Weighted clusters for the spin-1/2 Heisenberg model in a field on a bond-depleted simple cubic lattice, J = (1, 1, 1), h = 0.6

Spins 1/2 sit on an infinite simple cubic lattice with 4/9 of its bonds removed. Its 3D cell has three sites (A, B1, B2), and A(1,0,0) is A shifted by (1,0,0) cells. Each cell's five bonds form three symmetry classes:
class 1, J₁ = 1: A–A(1,0,0), A–A(0,1,0) (making sheets)
class 2, J₂ = 1: B1–B2(0,0,1) (making dimers)
class 3, J₃ = 1: A–B1, A–B2 (making three-site paths)
H = Σ J Sᵢ·Sⱼ − h Σ Sᶻᵢ counts each bond once, with h = 0.6 and ħ = 1. Bound the ground-state energy per site, e.

Bounds are rounded outwards (lower ones down, upper ones up), and the levels in the term-by-term sum down. Gaps and percentages come from the printed numbers.

Let c₁, c₂, c₃ be the means of ⟨S·S⟩ over each class and m(A), m(B) those of ⟨Sᶻ⟩ over each letter's sites. Then e = (2/3)c₁ + (1/3)c₂ + (2/3)c₃ − 0.2 m(A) − 0.4 m(B). Let each bond take the field 0.1 |J| from an A site and 0.3 |J| from a B site. One bond splits by its total Sᶻ, with levels −0.75, 0.25, 0.15, 0.35 in class 1; −0.75, 0.25, −0.05, 0.55 in class 2; −0.25 ± √0.26, 0.05, 0.45 in class 3. Term by term, e ≥ −0.75 − (2/3) × 0.76 > −1.2567.

Any state bounds e from above. These repeat a unit along the given cell vectors, perhaps with commuting or disjoint gates on top, so that interval arithmetic can evaluate them on the infinite lattice.
optimized unit | repeated by | e ≤
six unentangled spins | (1,1,0) (1,0,−1) (1,−1,0) | −0.4569
six spins with 10 commuting gates exp(−iθSᶻSᶻ), one a bond, in local axes | (1,1,0) (1,0,−1) (1,−1,0) | −0.5733
one 14-site and one 10-site cluster | (2,2,0) (2,−2,0) (1,0,1) | −0.5437
one 12-site cluster joined by two 4-site and one 2-site gate | (2,0,0) (1,0,−1) (0,2,0) | −0.5763

For Anderson's cluster bound, spread one cell's total couplings, 2 for c₁, 1 for c₂, 2 for c₃, −0.6 for m(A) and −1.2 for m(B), over the matching terms in a cluster, to make an operator W. Averaged over its symmetry copies, ⟨W⟩ = 3e in the ground state, so e ≥ λ/3 for its lowest eigenvalue λ. The weights can be tuned, and other terms added with weights that cancel over equivalent places, since neither changes that average. These are five of 35 clusters tried with tuned weights, each the best trade-off of bound and simplicity in its size range, except IV, picked as a weaker contrast:
I, A with its six neighbours and two further sites: A, B1, B2, B1(0,0,−1), B2(0,0,1), A(1,0,0), A(−1,0,0), A(0,1,0), A(0,−1,0)
II, A with its six neighbours and four further sites: A, B1, B2, B1(0,0,−1), B2(0,0,1), A(0,0,1), A(0,0,−1), A(1,0,0), A(−1,0,0), A(0,1,0), A(0,−1,0)
III, B1 with its two neighbours and nine further sites: B1, A, B2(0,0,1), B2, A(1,0,0), A(−1,0,0), A(0,1,0), A(0,−1,0), B2(1,0,0), B2(−1,0,0), B2(0,1,0), B2(0,−1,0)
IV, a class-2 bond with its two neighbours and eight further sites: B1, B2(0,0,1), A, A(0,0,1), A(1,0,0), A(−1,0,0), A(0,1,0), A(0,−1,0), A(1,0,1), A(−1,0,1), A(0,1,1), A(0,−1,1)
V, A with its six neighbours and six further sites: A, B1, B2, B1(0,0,−1), B2(0,0,1), A(0,0,1), A(0,0,−1), B1(0,0,1), B2(0,0,−1), A(1,0,0), A(−1,0,0), A(0,1,0), A(0,−1,0)

The table has certified lower bounds on e, with the number of free weights in brackets. The gap is from a row's best bound to the best trial state's energy, relative to that energy's magnitude, 0.5763.
cluster | sites | bonds by class | equal weights | tuned weights | added pair terms | added three-site terms | gap | seconds
I | 9 | 4+2+2 | −0.6836 | −0.6342 (2) | none free | none free | 10% | 2
II | 11 | 4+2+4 | −0.7562 | −0.6262 (4) | −0.6246 (8) | −0.6243 (16) | 8.3% | 4
III | 12 | 4+1+6 | −0.7970 | −0.6461 (6) | −0.6332 (14) | −0.6312 (38) | 9.5% | 22
IV | 12 | 8+1+2 | −0.7373 | −0.6675 (1) | −0.6621 (3) | −0.6592 (7) | 14% | 5
V | 13 | 4+2+6 | −0.7472 | −0.6258 (6) | −0.6239 (18) | not run | 8.3% | 8
On V, tuned weights close 71% of the gap from −0.7472 and added pair terms 1.1%. The 11 sites of II beat the 12 of IV by 0.0349.

Number the sites of II from 1 to 11. Each row's terms share its weight evenly.
for | terms | equal weight | mean in a ground state of that W | tuned weight
c₁ | 1–8, 1–9, 1–10, 1–11 | 2 | −0.344 | 2
c₂ | 2–5, 3–4 | 1 | −0.261 | 1
c₃ | 1–2, 1–3 | 1 | −0.286 | 1.77
c₃ | 4–7, 5–6 | 1 | −0.670 | 0.23
m(A) | 1 | −3/35 | −0.355 | −0.45
m(A) | 6, 7 | −6/35 | 0.135 | −0.02
m(A) | 8, 9, 10, 11 | −12/35 | 0.472 | −0.13
m(B) | 2, 3 | −0.6 | 0.415 | −0.72
m(B) | 4, 5 | −0.6 | −0.066 | −0.48
Equal weights let c₃ be −0.670 on 4–7 but −0.286 on the equivalent 1–2. Tuning gives these two terms the weights 0.12 and 0.89, and both means become −0.327 in a mixture of the tuned W's lowest states. For total Sᶻ = −3/2, −1/2, 1/2, 3/2, 5/2, W's lowest levels are −1.8625, −1.8734, −1.8787, −1.8772, −1.8662, and no other sector goes below the least of them. With these rounded weights, interval Cholesky factorization proves W ≥ −1.8787, so e ≥ −0.6263. The table's −0.6262 comes from a separate certificate, with the weights tuned to seven decimals.

That optimum still tells apart operators that the lattice makes equivalent. Added terms equalize the set below, the best of up to four tried, using one of the four further free weights.
added terms | mean beforehand | weight
Sᶻ₁Sᶻ₄, Sᶻ₁Sᶻ₅ | 0.035 | 0.31
Sᶻ₂Sᶻ₆, Sᶻ₃Sᶻ₇ | 0.004 | −0.31
The nine earlier weights are now 2, 1, 1.82, 0.18, −0.47, 0, −0.13, −0.72, −0.48. With this rounding, W ≥ −1.8742, so e ≥ −0.6248, a gain of 0.0015. The table's −0.6246 comes from a separate certificate, with all eight free weights tuned to seven decimals.

The best lower bound is the table's entry for V with added pair terms, whose certificate isn't printed. So −0.6239 ≤ e ≤ −0.5763, which is 0.1194 to 0.1670 below the unentangled state's −0.4569. Diagonalizing 15 sites with periods (2,−1,0) (1,2,0) (1,0,1) gives an uncertified −0.5110, which the upper bound rules out for the infinite lattice.
uncertified mean | optimum of cluster V | best trial state | difference × coefficient in e
c₁ | −0.3067 | −0.2574 | 0.0329
c₂ | −0.5043 | −0.4844 | 0.0066
c₃ | −0.3229 | −0.3028 | 0.0134
m(A) | 0.0322 | 0.0325 | −0.0001
m(B) | 0.0738 | 0.0873 | −0.0054
The last column adds up to 0.0474, which differs from cluster V's gap of 0.0476 owing to rounding.

Retuning cluster II, without added terms, at other values of h gives these bounds, beside some of its uncertified means:
h | e ≥ | m(A) | m(B)
0 | −0.6081 | 0.00 | 0.00
0.2 | −0.6100 | 0.01 | 0.02
0.4 | −0.6159 | 0.02 | 0.05
0.8 | −0.6417 | 0.04 | 0.12
1 | −0.6641 | 0.04 | 0.18
1.4 | −0.7371 | 0.05 | 0.32
Used as a trial state at another h, the original ground state has energy e + (−(1/3)m(A) − (2/3)m(B))(h − 0.6), which can't be below that row's bound. Since e ≤ −0.5763, h = 1.4 gives (1/3)m(A) + (2/3)m(B) ≤ (−0.7371 + 0.5763)/(−0.8) ≤ 0.201 and h = 0 gives (1/3)m(A) + (2/3)m(B) ≥ (−0.6081 + 0.5763)/0.6 ≥ −0.053.